Three electrons in a quartic double well, in one dimension

Three electrons (ħ = m = 1) move in the continuum on the whole line, in the potential v(x) = 0.1x⁴ − 0.2x² + 0.05x. They have the softened Coulomb repulsion w(r) = 2/√(r² + 1). E is the lowest doublet, and E′ the lowest quartet.

Bounds, including those on v, orbital energies and Onsager's cost, are rounded outwards (lower ones down, upper ones up). Tabulated gaps and the percentage recovered come from the printed numbers.

Cutting the line at ±5 with Neumann conditions can only lower E, and v ≥ 57.250 outside. With one, two or three electrons out there, their repulsion dropped and the rest bounded as below, the energy is at least 1.656 + 57.250 = 58.906, 0.166 + 2 × 57.250 = 114.666 or 3 × 57.250 = 171.750. So a lower bound for |x| < 5 holds on the whole line, up to 58.906.

Inside the cuts, orbitals 1 to 5 have energies of at least 0.166, 0.777, 1.735, 2.852, 4.105. Dropping w gives E ≥ 2 × 0.166 + 0.777 = 1.109.

Onsager: w is positive definite, so the three electrons with countercharges 1, 0.9 and 1 at −1.5, 0 and 1.25 have energy ≥ 0, self-terms included. In place of their repulsion, v gains w(|x + 1.5|) + 0.9w(|x|) + w(|x − 1.25|), at a cost of ½(3 + 1² + 0.9² + 1²)w(0) + 0.9w(1.25) + 0.9w(1.5) + w(2.75) ≤ 8.617. The new levels inside the cuts give E ≥ 2 × 4.056 + 4.411 − 8.617 = 3.906, recovering 79% of w's effect (about 3.53).

A preliminary trial state gives E ≤ 4.65. Bazley's inequality w ≥ P[P(w + c)⁻¹P]⁻¹P − c holds for any projection P and shift c > 0. If P keeps the orbital products with energy under the cutoff 4.65 + 3c, all others stay at or above 4.65, and a finite matrix gives the bound. Projected singly, the pairs in the orbitals (1,1,2), even or odd under exchange, would trade means for harmonic means:
pair | number | ⟨w⟩ | 1/⟨1/(w + 0.7)⟩ − 0.7
(1,1) even | 1 | 1.460 | 1.373
(1,2) odd | 1.5 | 1.286 − 0.285 ≈ 1.001 | 0.949
(1,2) even | 0.5 | 1.286 + 0.285 ≈ 1.571 | 1.504
First order is about 1.109 + 1.460 + 1.5 × 1.001 + 0.5 × 1.571 ≈ 4.856. The cutoff 6.75 keeps 30 doublets and gives 4.638. The best trial state's main configurations in the first eight orbitals have these uncertified weights.
orbitals | energy | in that matrix's lowest state | in the best trial state
(1,1,2) | 2 × 0.166 + 0.777 = 1.109 | 0.8872 | 0.8862
(1,2,3) | 0.166 + 0.777 + 1.735 = 2.678 | 0.0861 | 0.0865
(1,1,4) | 2 × 0.166 + 2.852 = 3.184 | 0.0213 | 0.0215
(1,1,3) | 2 × 0.166 + 1.735 = 2.067 | 0.0020 | 0.0020
(2,3,3) | 0.777 + 2 × 1.735 = 4.247 | 0.0012 | 0.0013
(1,2,5) | 0.166 + 0.777 + 4.105 = 5.048 | 0.0008 | 0.0008
(1,3,4) | 0.166 + 1.735 + 2.852 = 4.753 | 0.0008 | 0.0008
all others | – | 0.0006 | 0.0009

Rayleigh–Ritz with walls at ±5 gives upper bounds, and gaps are relative to w's effect, 3.53.
c | cutoff | Neumann states | lower | upper | gap | time
0.7 | 6.75 | 30 | 4.6389 | 4.6416 | 0.076% | 30 ms
2 | 10.65 | 78 | 4.64045 | 4.64069 | 0.0068% | 30 ms
5 | 19.65 | 282 | 4.640605 | 4.640618 | 0.00037% | 60 ms
So 4.640605 ≤ E ≤ 4.640618. Even without w, the enclosures of the orbital energies would leave a gap of 4.9×10⁻⁶. The trial state has ⟨Σw⟩ ≈ 3.33 and largest natural occupations 1.965, 0.999, 0.034, 0.002.

The same method encloses the other state.
state | bound without w (inside the cuts) | main orbitals and weight | lower | upper | minus E
lowest quartet | 2.678 | (1,2,3), 96% | 5.6673696 | 5.6673782 | [1.0267516, 1.0267732]

Other repulsions give:
w | E | E′ − E
0.2/√(r² + 1) | [1.48214, 1.48215] | [1.50438, 1.50440]
0.5/√(r² + 1) | [2.03218, 2.03219] | [1.41196, 1.41199]
1/√(r² + 1) | [2.92695, 2.92697] | [1.26998, 1.27001]
3/√(r² + 1) | [6.26640, 6.26642] | [0.82812, 0.82816]